Josephson-coupled rotors on a graph of seven sites and seven bonds

Each site has an angle θᵢ of period 2π, with Lᵢ = −i∂/∂θᵢ and θᵢⱼ = θᵢ − θⱼ. Enclose the lowest eigenvalue E₀ of
  (a) H = L₁² + 2L₂² + L₃² + 2L₄² + L₅² + 2L₆² + L₇² − 60 cos θ₁₂ − 60 cos θ₂₃ − 60 cos θ₃₄ − 40 cos θ₃₅ − 60 cos θ₄₅ − 60 cos θ₅₆ − 60 cos θ₆₇
  (b) H = L₁² + L₂² + L₃² + 2L₄² + L₅² + 2L₆² + L₇² − 60 cos θ₁₂ − 16 cos θ₂₃ − 60 cos θ₃₄ − 60 cos θ₃₅ − 60 cos θ₄₅ − 60 cos θ₅₆ − 16 cos θ₆₇
  (c) H = 2L₁² + 2L₂² + L₃² + 3L₄² + 2L₅² + L₆² + 2L₇² − 40 cos θ₁₂ − 60 cos θ₂₃ − 60 cos θ₃₄ − 16 cos θ₃₅ − 60 cos θ₄₅ − 16 cos θ₅₆ − 16 cos θ₆₇
  (d) H = L₁² + L₂² + L₃² + 3L₄² + L₅² + L₆² + L₇² − 20 cos θ₁₂ − 20 cos θ₂₃ − 6 cos θ₃₄ − 40 cos θ₃₅ − 6 cos θ₄₅ − 20 cos θ₅₆ − 20 cos θ₆₇

Bounds are rounded outwards (lower ones down, upper ones up). Percentages come from the rounded numbers as printed.

(a) For positive ψ, the least value of Hψ/ψ is a lower bound (Barta). Take ln ψ = (5/2) cos θ₁₂ + 2 cos θ₂₃ + 2 cos θ₃₄ + (3/2) cos θ₃₅ + 2 cos θ₄₅ + 2 cos θ₅₆ + (5/2) cos θ₆₇. With aᵢⱼ for its coefficients and sᵢ = Σⱼ aᵢⱼ, Lᵢ²ψ/ψ = Σⱼ aᵢⱼ cos θᵢⱼ − (Σⱼ aᵢⱼ sin θᵢⱼ)², and by Cauchy–Schwarz the square is at most sᵢΣⱼ aᵢⱼ sin²θᵢⱼ. The sites have s = 5/2, 9/2, 11/2, 4, 11/2, 9/2, 5/2. For H = Σ CᵢLᵢ² − Σ Jᵢⱼ cos θᵢⱼ, a bond with cosine c then contributes at least −aᵢⱼ(Cᵢsᵢ + Cⱼsⱼ)(1 − c²) − [Jᵢⱼ − aᵢⱼ(Cᵢ + Cⱼ)]c:
  1–2, 6–7: −(115/4)(1 − c²) − (105/2)c ≥ −2425/46, at c = 21/23
  2–3, 5–6: −29(1 − c²) − 54c ≥ −1570/29, at c = 27/29
  3–4, 4–5: −27(1 − c²) − 54c ≥ −54, at c = 1
  3–5: −(33/2)(1 − c²) − 37c ≥ −37, at c = 1
Adding the minima, E₀ ≥ −358.7107.

For an upper bound, take cos¹²(θ₁₂/2) cos¹²(θ₂₃/2) cos¹⁶(θ₃₄/2) cos¹⁶(θ₄₅/2) cos¹²(θ₅₆/2) cos¹²(θ₆₇/2). These bonds form a tree, so their angles are independent. A power n has ⟨cos θ⟩ = n/(n + 1), and adds n²/(8n − 4) to ⟨L²⟩ at each end. A bond outside the tree has the product of these means along its path, as the sines average to 0. So ⟨H⟩ = 3·(36/23) + 3·(36/23) + 3·(64/31) + 3·(64/31) + 3·(36/23) + 3·(36/23) − 60·(12/13) − 60·(12/13) − 60·(16/17) − 40·(16/17)·(16/17) − 60·(16/17) − 60·(12/13) − 60·(12/13) ≤ −338.7424.

Hence −358.7107 ≤ E₀ ≤ −338.7424, a gap of 33% of the trial energy's height above the classical minimum (400 − 338.7424 = 61.2576).

(b) Take ln ψ = (7/2) cos θ₁₂ + (1/2) cos θ₂₃ + 2 cos θ₃₄ + (5/2) cos θ₃₅ + 2 cos θ₄₅ + 2 cos θ₅₆ + cos θ₆₇. The sites have s = 7/2, 4, 5, 4, 13/2, 3, 1. The bonds give
  1–2: −(105/4)(1 − c²) − 53c ≥ −53, at c = 1
  2–3: −(9/2)(1 − c²) − 15c ≥ −15, at c = 1
  3–4: −26(1 − c²) − 54c ≥ −54, at c = 1
  3–5: −(115/4)(1 − c²) − 55c ≥ −5065/92, at c = 22/23
  4–5: −29(1 − c²) − 54c ≥ −1570/29, at c = 27/29
  5–6: −25(1 − c²) − 54c ≥ −54, at c = 1
  6–7: −7(1 − c²) − 13c ≥ −365/28, at c = 13/14
Adding the minima, E₀ ≥ −298.2280.

For an upper bound, take cos¹⁴(θ₁₂/2) cos⁸(θ₂₃/2) cos¹⁶(θ₃₄/2) cos²⁰(θ₃₅/2) cos¹²(θ₅₆/2) cos⁶(θ₆₇/2). So ⟨H⟩ = 2·(49/27) + 2·(16/15) + 3·(64/31) + 2·(100/39) + 3·(36/23) + 3·(9/11) − 60·(14/15) − 16·(8/9) − 60·(16/17) − 60·(20/21) − 60·(16/17)·(20/21) − 60·(12/13) − 16·(6/7) ≤ −282.4811.

Hence −298.2280 ≤ E₀ ≤ −282.4811, a gap of 32% of the trial energy's height above the classical minimum (332 − 282.4811 = 49.5189).

(c) Take ln ψ = (3/2) cos θ₁₂ + (5/2) cos θ₂₃ + 2 cos θ₃₄ + (1/2) cos θ₃₅ + (3/2) cos θ₄₅ + cos θ₅₆ + (3/2) cos θ₆₇. The sites have s = 3/2, 4, 5, 7/2, 3, 5/2, 3/2. The bonds give
  1–2: −(33/2)(1 − c²) − 34c ≥ −34, at c = 1
  2–3: −(65/2)(1 − c²) − (105/2)c ≥ −5585/104, at c = 21/26
  3–4: −31(1 − c²) − 52c ≥ −1637/31, at c = 26/31
  3–5: −(11/2)(1 − c²) − (29/2)c ≥ −29/2, at c = 1
  4–5: −(99/4)(1 − c²) − (105/2)c ≥ −105/2, at c = 1
  5–6: −(17/2)(1 − c²) − 13c ≥ −229/17, at c = 13/17
  6–7: −(33/4)(1 − c²) − (23/2)c ≥ −809/66, at c = 23/33
Adding the minima, E₀ ≥ −233.2366.

For an upper bound, take cos⁸(θ₁₂/2) cos¹²(θ₂₃/2) cos¹²(θ₃₄/2) cos¹⁰(θ₄₅/2) cos⁶(θ₅₆/2) cos⁶(θ₆₇/2). So ⟨H⟩ = 4·(16/15) + 3·(36/23) + 4·(36/23) + 5·(25/19) + 3·(9/11) + 3·(9/11) − 40·(8/9) − 60·(12/13) − 60·(12/13) − 16·(12/13)·(10/11) − 60·(10/11) − 16·(6/7) − 16·(6/7) ≤ −215.0141.

Hence −233.2366 ≤ E₀ ≤ −215.0141, a gap of 34% of the trial energy's height above the classical minimum (268 − 215.0141 = 52.9859).

(d) Take ln ψ = 2 cos θ₁₂ + cos θ₂₃ + (1/2) cos θ₃₄ + (5/2) cos θ₃₅ + (1/2) cos θ₄₅ + cos θ₅₆ + 2 cos θ₆₇. The sites have s = 2, 3, 4, 1, 4, 3, 2. The bonds give
  1–2, 6–7: −10(1 − c²) − 16c ≥ −82/5, at c = 4/5
  2–3, 5–6: −7(1 − c²) − 18c ≥ −18, at c = 1
  3–4, 4–5: −(7/2)(1 − c²) − 4c ≥ −65/14, at c = 4/7
  3–5: −20(1 − c²) − 35c ≥ −565/16, at c = 7/8
Adding the minima, E₀ ≥ −113.3983.

For an upper bound, take cos⁸(θ₁₂/2) cos⁸(θ₂₃/2) cos⁴(θ₃₄/2) cos¹²(θ₃₅/2) cos⁸(θ₅₆/2) cos⁸(θ₆₇/2). So ⟨H⟩ = 2·(16/15) + 2·(16/15) + 4·(4/7) + 2·(36/23) + 2·(16/15) + 2·(16/15) − 20·(8/9) − 20·(8/9) − 6·(4/5) − 40·(12/13) − 6·(4/5)·(12/13) − 20·(8/9) − 20·(8/9) ≤ −103.3154.

Hence −113.3983 ≤ E₀ ≤ −103.3154, a gap of 35% of the trial energy's height above the classical minimum (132 − 103.3154 = 28.6846).